Ground-space overlaps and the gap of a 5-state chain with a matrix-product ground state

On an infinite chain with the states |0⟩, |1⟩, |2⟩, |3⟩, |4⟩, Ω has amplitudes ⋯A(s₁)A(s₂)⋯, where
A(0) = [[2,0,0], [0,2,0], [0,0,1]]
A(1) = [[0,2,0], [0,0,1], [1,0,0]]
A(2) = [[0,0,1], [−2,0,0], [0,−1,0]]
A(3) = [[0,0,1], [0,0,0], [0,−2,0]]
A(4) = [[0,1,0], [0,0,−1], [−1,0,0]]
In H = Σhᵢ, each h projects 2 adjacent sites on the kernel of their density matrix in Ω. Bound the bulk gap Δ.

All bounds are rounded outwards (lower ones down, upper ones up). Percentages come from the printed bounds.

The entries of A(s₁)A(s₂) give the 2-site states that occur in Ω:
(1,1): 4|00⟩ − 4|12⟩ + |21⟩ − |24⟩ + |31⟩ − |34⟩ − 2|42⟩
(1,2): 4|01⟩ + 2|04⟩ + 4|10⟩ − |22⟩ − 2|23⟩ − |32⟩ − 2|33⟩ + 2|40⟩
(1,3): 2|02⟩ + 2|03⟩ + 2|11⟩ − 2|14⟩ + |20⟩ + |30⟩ + |41⟩ − |44⟩
(2,1): −4|02⟩ + |11⟩ − |14⟩ − 4|20⟩ − |41⟩ + |44⟩
(2,2): 4|00⟩ − |12⟩ − 2|13⟩ − 4|21⟩ − 2|24⟩ + |42⟩ + 2|43⟩
(2,3): 2|01⟩ − 2|04⟩ + |10⟩ − 2|22⟩ − 2|23⟩ − |40⟩
(3,1): |01⟩ − |04⟩ + 2|10⟩ + 2|22⟩ + 4|32⟩ − 2|40⟩
(3,2): −|02⟩ − 2|03⟩ + 2|11⟩ + |14⟩ − 2|20⟩ − 4|30⟩ − 2|41⟩ − |44⟩
(3,3): |00⟩ + |12⟩ + |13⟩ − |21⟩ + |24⟩ − 2|31⟩ + 2|34⟩ − |42⟩ − |43⟩
They span 9 of 25 dimensions. Products of length 2 span all 3×3 matrices and 3 sites have exactly 9 zero-energy states. So on any longer stretch those differ only by their end indices, and Ω is the infinite chain's only one.

Lower bounds. Let εₘ be the least nonzero level of m consecutive terms with open ends. Terms more than 1 apart commute, so their products are ≥ 0, and ‖h‖ ≤ 1. Squaring the block and adding its translates, as Knabe did, then gives Δ ≥ (mεₘ − 1)/(m − 1), which no length below makes positive. A semidefinite program also finds a γ for which H² − γH splits into positive m-term pieces and positive distant products, so Δ ≥ γ.
m | largest matrix | εₘ ≥ | unknowns in the program | γ | seconds
2 | 42 | 0.1730 | 51 | fails (≈ −0.41) | 0.04
3 | 209 | 0.1727 | 2301 | 0.106 | 4

The transfer map E(X) = ΣA(s)XA(s)ᵀ is [[4,5,2], [4,4,2], [2,5,1]] on X₁₁,X₂₂,X₃₃ and [[4,1,−2], [2,2,2], [1,−3,2]] on X₁₂,X₂₃,X₃₁ (likewise transposed). From (x + 1)x(x − 10)(x³ − 8x² + 26x − 54)² = 0 its top eigenvalue is λ = 10, with left eigenvector L = diag(4, 5, 2) and right R = diag(11, 10, 8). The next in modulus is 4.95, so the correlation length is 1.42.

Inner products of n-site ground states are entries of Eⁿ, here block by block:
E²: [[40,50,20], [36,46,18], [30,35,15]]; [[16,12,−10], [14,0,4], [0,−11,−4]]
E³: [[400,500,200], [364,454,182], [290,365,145]]; [[78,70,−28], [60,2,−20], [−26,−10,−30]]
They fix δ = ‖G_XY G_YZ − G_XYZ‖, where G projects on the zero-energy states of adjacent stretches X, Y, Z. Following Fannes, Nachtergaele and Werner, cover the chain by blocks XY of m terms, s = |X| = |Z| sites apart. Each is at least εₘ(1 − G), and those projectors add up to an operator with gap at least 1 − 2δ. Averaging over the s placements gives Δ ≥ (s/m)εₘ(1 − 2δ):
2+1+2 sites: δ ≤ 0.675, no bound
2+2+2 sites: δ ≤ 0.31, Δ ≥ (2/3)·0.1727·0.38 ≥ 0.0437
Nachtergaele's martingale method instead sorts an excitation by the leftmost site Z at which it leaves the ground space. If YZ has n sites and m terms, X is infinite and δ√n < 1, then Δ ≥ εₘ(1 − δ√n)²/m:
∞+2+1 sites: δ ≤ 0.326, δ√3 ≤ 0.565, Δ ≥ 0.1730·0.435²/2 ≥ 0.0163
∞+3+1 sites: δ ≤ 0.155, δ√4 ≤ 0.31, Δ ≥ 0.1727·0.69²/3 ≥ 0.0274

One site has density matrix [[196,0,0,0,0], [0,111,0,0,9], [0,0,136,36,0], [0,0,36,56,0], [0,9,0,0,51]]/550. A single mode Σₓe^(ikx)(Oₓ − ⟨O⟩)Ω is orthogonal to Ω, so Δ is at most its energy f/S, where f and S are the Fourier sums over all x of ⟨O₀†HOₓ⟩ and of the connected Cₓ = ⟨O₀†Oₓ⟩. Cₓ and S come from unrounded values. The 9 best distinct bounds from the |s⟩⟨t|, with k the best multiple of π/2 or π/3 for each O:
O | ⟨O⟩ | C₀, C₁, C₂ | f | k | S | Δ ≤
|0⟩⟨1| | 0 | 111/550, 191/2750, 219/6875 | 0.1883 + 0.03337 cos k | 0 | 0.4550 | 0.488
|0⟩⟨2| | 0 | 68/275, 123/1375, 59/1375 | 0.231 + 0.0320 cos k | 0 | 0.596 | 0.442
|0⟩⟨3| | 0 | 28/275, 28/1375, 84/6875 | 0.101 + 0.00374 cos k | 0 | 0.174 | 0.602
|0⟩⟨4| | 0 | 51/550, 71/2750, 0.0103 | 0.0897 + 0.0193 cos k | 0 | 0.167 | 0.653
|1⟩⟨0| | 0 | 98/275, 191/2750, 219/6875 | 0.3974 + 0.01330 cos k | 0 | 0.6095 | 0.674
|2⟩⟨0| | 0 | 98/275, 123/1375, 59/1375 | 0.364 + 0.00178 cos k | 0 | 0.705 | 0.519
|2⟩⟨1| | 0 | 111/550, 1/1375, −0.00895 | 0.2227 − 0.05357 cos k | π/3 | 0.2175 | 0.901
|2⟩⟨3| | 18/275 | 0.0975, 0.00299, −27/75625 | 0.1142 − 0.02441 cos k | 0 | 0.1029 | 0.873
|2⟩⟨4| | 0 | 51/550, −7/2750, −0.00807 | 0.09807 − 0.01873 cos k | π/3 | 0.1024 | 0.867
Optimizing a plane wave of one tensor that replaces the A's on 1, 2, 3 sites (36, 180, 900 parameters, 3 s) gives Δ ≤ 0.164, 0.155, 0.154 at k = 0.

So 0.106 ≤ Δ ≤ 0.154, a width of 31% of the upper bound. Overlapping blocks reach 28% of the upper bound, and the martingale method 18%.